Anticommutation bounds for the Γ model on an 8-site fragment of the triangular lattice

With Pauli matrices X, Y, Z on 8 sites, H is the sum of
YᵢZⱼ + ZᵢYⱼ on i–j = 1–2, 3–4, 5–8
XᵢZⱼ + ZᵢXⱼ on i–j = 1–4, 5–6, 7–8
XᵢYⱼ + YᵢXⱼ on i–j = 2–5, 4–7
Bound its lowest eigenvalue E₀.

Bounds, including those on the stars' eigenvalues, are rounded outwards (lower ones down, upper ones up). Percentages come from the printed bounds.

The 16 terms alone give E₀ ≥ −16×1 = −16. If strings P anticommute in pairs, (Σ cP)² = Σ c². Split H into such groups, and add up their minima:
  Y₃Z₄ + Z₁X₄ + Y₄X₇ ≥ −√3
  Z₃Y₄ + X₁Z₄ + X₄Y₇ ≥ −√3
  Y₅Z₈ + Z₅X₆ + Y₂X₅ ≥ −√3
  Z₅Y₈ + X₅Z₆ + X₂Y₅ ≥ −√3
  the 4 terms left, one by one, ≥ −4
So E₀ ≥ −4×1 − 4×√3 ≥ −10.929.

Halving some terms between two groups does better:
  Y₁Z₂ + 0.5Y₂X₅ ≥ −√1.25
  Z₁Y₂ + 0.5X₁Z₄ ≥ −√1.25
  Y₃Z₄ + Z₁X₄ + Y₄X₇ ≥ −√3
  Z₃Y₄ + 0.5X₁Z₄ + 0.5X₄Y₇ ≥ −√1.5
  0.5Y₅Z₈ + Z₅X₆ + 0.5Y₂X₅ ≥ −√1.5
  0.5Y₅Z₈ + Z₇X₈ ≥ −√1.25
  Z₅Y₈ + X₅Z₆ + X₂Y₅ ≥ −√3
  X₇Z₈ + 0.5X₄Y₇ ≥ −√1.25
So E₀ ≥ −4×√1.25 − 2×√3 − 2×√1.5 ≥ −10.386.

Or split H into stars, each with half of each of one site's bonds. Their lowest eigenvalues are at least −1.367 for {1,2,7,8}, −1 for {3,6} and −1.708 for {4,5}, so E₀ ≥ −10.884.

From above, take a stabilizer state with Y₁Z₂ = Z₁Y₂ = Y₃Z₄ = Z₃Y₄ = X₅Z₆ = Z₅X₆ = X₇Z₈ = Z₇X₈ = −1. The other 8 terms average 0, as each anticommutes with one of these (Y₅Z₈ with X₅Z₆, Z₅Y₈ with X₅Z₆, X₁Z₄ with Y₁Z₂, Z₁X₄ with Y₁Z₂, X₂Y₅ with Y₁Z₂, Y₂X₅ with Y₁Z₂, X₄Y₇ with Y₃Z₄, Y₄X₇ with Y₃Z₄). So E₀ ≤ −8×1 = −8.

Diagonalization certifies −9.43708 ≤ E₀ ≤ −9.43707. Relative to that upper bound, the groups are 10% off, the stars 15% and the stabilizer state 15%. A moment bound minimizes ⟨H⟩ requiring only ⟨O†O⟩ ≥ 0, for O in the span of 1 and:
  the 24 single Paulis (252 moments after symmetry): no gain over −16
  the 16 terms, knowing only which anticommute (Lovász): E₀ ≥ −10.293, 9.1% off
  the terms, with their true products (106 moments): E₀ ≥ −10.293, 9.1% off
  + all strings on a site or bond (1710 moments, 2 s): E₀ ≥ −9.616, 1.9% off
  + products of touching terms (2537 moments, 5 s): E₀ ≥ −9.506, 0.73% off
  + products of any two terms (4226 moments, 19 s): E₀ ≥ −9.451, 0.15% off

Uncertified means of each type of term:
term | Lovász | last relaxation | a ground state
YZ | −0.690 | −0.635 | −0.636
ZY | −0.690 | −0.685 | −0.687
XZ | −0.690 | −0.685 | −0.687
ZX | −0.690 | −0.635 | −0.636
XY | −0.501 | −0.310 | −0.301
YX | −0.501 | −0.456 | −0.450